Bounds on ground-state correlations in the ionic Hubbard model on the triangular necklace at n = 8/9

Spin-½ electrons move on an infinite one-dimensional lattice with sites A, B and C in each cell. Each cell's bonds, with the far end's cell offset in brackets, are of three types:
  α (in triangles): A–B, A–C, with t = 1
  β (in triangles): B–C, with t = 1
  γ (backbone): A–A(1), with t = 0.5
Coordination numbers are 4 for A, and 2 for B and C.

  H = −Σ_bonds t T_ij + Σ_sites [U d_i + ε n_i],

with T_ij = Σ_σ (c†_iσ c_jσ + h.c.), n_i = n_i↑ + n_i↓ and d_i = n_i↑ n_i↓. Here U = 8; ε = 1 on A; ε = −1 on B and C. There are n = 8/9 electrons per site, or 8/3 per cell, and e is the ground-state energy per site. What can be proved about ⟨d(B0)⟩ and ⟨n(A0)⟩ and about other local means, in any ground state averaged over the translations and point symmetries of H? Sites are named by position, so B1 is site B of cell 1.

Bounds and proved ranges are rounded outwards (lower ends down, upper ends up). Percentages and ratios come from the printed numbers.

Averaging also over spin rotations changes none of the means bounded here. The state's expectation values (moments) have the given density, and obey four more kinds of constraint. Minimizing and maximizing a mean over all symmetric moments that do so is a semidefinite program, whose dual certifies the range.

Positivity: ⟨O†O⟩ ≥ 0 for every O on one bond, and for all linear combinations of the following. Operators are taken from windows: those of radius 0 to 3, counted in bonds, around the site B0 hold 1, 3, 5 and 11 sites. The largest supplies c_i; b_i. That of radius 2 supplies S_i; {n_i, n_i²}; c_i c_i; c†_i c_j; c_i c_j; ñ_i c_j; S_i c_j; c†_i c_j c_j; S_i S_j; S_i c_l; ñ_i c_l; S_i b_j. Here a pair i, j is a bond; l is two bonds from i; ñ_i = n_i − 1; b_iσ = (2n_i,−σ − 1)c_iσ; S is the spin. Adjoints and all spin components are included. Positivity is also imposed for all O on the sites A0 B0 C0, A0 B0 A1 and A0 A1 A2. These involve 539 moments and give e ≥ −0.8958.

Energy: a ground state lies below every trial state. Uncorrelated sites, filled at random so as to minimize just the on-site terms, have energy −4/9. A Hartree–Fock state (local spins up to 0.46, hardly any net spin) gives e ≤ −0.7551. Matrix-product states of bond dimension 16, 40 and 100 give e ≤ −0.8693, −0.8737 and −0.8745. So the moments' energy is held below −0.8745.

Stationarity: ⟨[H, O]⟩ = 0 for every number-conserving O. A search among O of low degree gave 24 independent equations with no new moments, raising the bound to −0.8946. Of five simple examples, the three most violated without stationarity follow. We write P_ij = c†_i↑ c†_i↓ c_j↓ c_j↑ + h.c., X_ij = Σ_σ (c†_iσ c_jσ + h.c.) n_i,−σ, Y_ij = Σ_σ (c†_iσ c_jσ + h.c.)(n_i,−σ − n_j,−σ)², S_ij = ½ c†_i σ c_j + h.c. (σ being the Pauli matrices) and R_kij = c†_k↑ c†_k↓ (c_i↓ c_j↑ + c_j↓ c_i↑) + h.c.
O = Σ_σ n_i,−σ c†_iσ c_jσ − h.c., with i = C0, j = B0, gives after merging equivalent terms
  4⟨d(B0)⟩ + ⟨X(B0,A0)⟩ − ⟨n(B0) n(C0)⟩ + 4⟨S(B0)·S(C0)⟩ + 2⟨P(B0,C0)⟩ + 4⟨Y(B0,C0)⟩ − 0.5⟨n(B0) T(A0,C0)⟩ + 2⟨S(B0)·S(A0,C0)⟩ + ⟨R(B0,A0,C0)⟩ = 0.
From the best trial state's unrounded means these terms are about 0.120, 0.139, −0.849, −2.513, 0.109, 3.393, −0.157, −0.336 and 0.093, with sum −0.001. Without stationarity, the moments found at the lowest and highest ⟨d(B0)⟩ make it −1.22 and 0.76.
O = Σ_σ n_i,−σ c†_iσ c_jσ − h.c., with i = B0, j = A0, gives after merging equivalent terms
  4⟨d(B0)⟩ − ⟨n(A0) n(B0)⟩ + 4⟨S(A0)·S(B0)⟩ + 2⟨P(A0,B0)⟩ − 4⟨X(A0,B0)⟩ + 2⟨X(B0,A0)⟩ + 4⟨Y(A0,B0)⟩ + ⟨X(B0,C0)⟩ + ⟨X(B0,A1)⟩ − 0.5⟨n(B0) T(A0,C0)⟩ + 2⟨S(B0)·S(A0,C0)⟩ + ⟨R(B0,A0,C0)⟩ = 0.
From the best trial state's unrounded means these terms are about 0.120, −0.706, −0.133, 0.032, −0.516, 0.278, 0.900, 0.418, 0.007, −0.157, −0.336 and 0.093, which cancel to three decimals. Without stationarity, the moments found at the lowest and highest ⟨d(B0)⟩ make it −0.52 and 0.68.
O = Σ_σ c†_iσ c_jσ − h.c., with i = B0, j = A0, gives after merging equivalent terms
  −2⟨n(A0)⟩ + 2⟨n(B0)⟩ − 3⟨T(A0,B0)⟩ − 8⟨X(A0,B0)⟩ + 8⟨X(B0,A0)⟩ + ⟨T(B0,C0)⟩ + ⟨T(B0,A1)⟩ = 0.
From the best trial state's unrounded means these terms are about −1.53, 1.90, −1.30, −1.03, 1.11, 0.94 and −0.09, which cancel to two decimals. Without stationarity, the moments found at the lowest and highest ⟨d(B0)⟩ make it −0.57 and 0.62.

Stability: the state is a ground state of H − μN for some chemical potential μ, so ⟨O†[H − μN, O]⟩ ≥ 0. This is imposed for linear combinations of one-site operators from the window of radius 2. Since μ is unknown, they have to conserve N. For Hermitian O it is the sum rule ⟨[O, [H, O]]⟩ ≥ 0:
  O = d(B0) gives ⟨X(B0,A0)⟩ + ⟨X(B0,C0)⟩ ≥ 0;
  O = n(B0) gives ⟨T(A0,B0)⟩ + ⟨T(B0,C0)⟩ ≥ 0.

The table has the proved ranges as constraints are added, and then as some are weakened again.
constraints | ⟨d(B0)⟩ | ⟨n(A0)⟩ | seconds
single bonds and energy | 0.0000 to 0.2572 | 0.376 to 1.225 | 0.1
positivity and energy | 0.0145 to 0.0580 | 0.678 to 0.836 | 4
+ stationarity | 0.0275 to 0.0409 | 0.720 to 0.777 | 3
+ stability | 0.0275 to 0.0409 | 0.720 to 0.777 | 4
all four, with the mean-field ceiling −0.7551 | 0.0138 to 0.0770 | 0.657 to 0.861 | 4
no energy ceiling | 0.0000 to 0.5156 | 0.203 to 1.480 | 4
no energy ceiling and no stability | 0.0000 to 0.6277 | 0.059 to 1.970 | 4
For ⟨d(B0)⟩, stationarity narrows the range by 69%. With no ceiling it is 38 times as wide, and there stability cuts 18% of the range. For ⟨n(A0)⟩, stationarity narrows the range by 64%. With no ceiling it is 22 times as wide, and there stability cuts 33% of the range.

With all constraints, the proved ranges are these, beside uncertified values.
mean | bonds apart | proved range | best trial state | mean field
⟨n(A0)⟩ | 0 | 0.720 to 0.777 | 0.765 | 0.707
⟨n(B0)⟩ | 0 | 0.945 to 0.973 | 0.951 | 0.980
⟨d(B0)⟩ | 0 | 0.0275 to 0.0409 | 0.0301 | 0.0264
⟨d(A0)⟩ | 0 | 0.013 to 0.030 | 0.019 | 0.017
⟨T(B0,C0)⟩ | 1 | 0.465 to 0.951 | 0.943 | 0.488
⟨T(A0,B0)⟩ | 1 | 0.401 to 0.706 | 0.433 | 0.420
⟨T(A0,A1)⟩ | 1 | 0.447 to 0.792 | 0.620 | 0.485
⟨T(A0,A2)⟩ | 2 | −0.404 to 0.590 | 0.243 | −0.236
⟨S(A0)·S(A1)⟩ | 1 | −0.266 to 0.090 | −0.167 | 0.093
⟨S(B0)·S(C0)⟩ | 1 | −0.636 to −0.109 | −0.628 | −0.195
⟨S(A0)·S(B0)⟩ | 1 | −0.274 to −0.012 | −0.033 | −0.062
⟨S(B0)·S(A1)⟩ | 2 | −0.165 to 0.091 | −0.001 | −0.046
⟨n(A0) n(B0)⟩ | 1 | 0.664 to 0.717 | 0.706 | 0.667
⟨n(A0) n(A1)⟩ | 1 | 0.427 to 0.583 | 0.540 | 0.442
⟨n(B0) n(C0)⟩ | 1 | 0.838 to 0.920 | 0.849 | 0.929
⟨P(B0,C0)⟩ | 1 | 0.023 to 0.061 | 0.054 | 0.032

The sign of the spin correlation is antiferromagnetic for ⟨S(B0)·S(C0)⟩ and ⟨S(A0)·S(B0)⟩, and left open for ⟨S(A0)·S(A1)⟩ and ⟨S(B0)·S(A1)⟩. The ranges prove, for instance, ⟨n(B0)⟩ > ⟨n(A0)⟩, ⟨n(A0) n(B0)⟩ > ⟨n(A0) n(A1)⟩, ⟨n(B0) n(C0)⟩ > ⟨n(A0) n(B0)⟩ and ⟨n(B0) n(C0)⟩ > ⟨n(A0) n(A1)⟩. They exclude the mean-field value of ⟨n(A0)⟩, ⟨n(B0)⟩, ⟨d(B0)⟩, ⟨S(A0)·S(A1)⟩ and ⟨n(B0) n(C0)⟩. The energy itself is known to 4.7% of the 0.4301 gained over the uncorrelated sites: −0.8946 ≤ e ≤ −0.8745.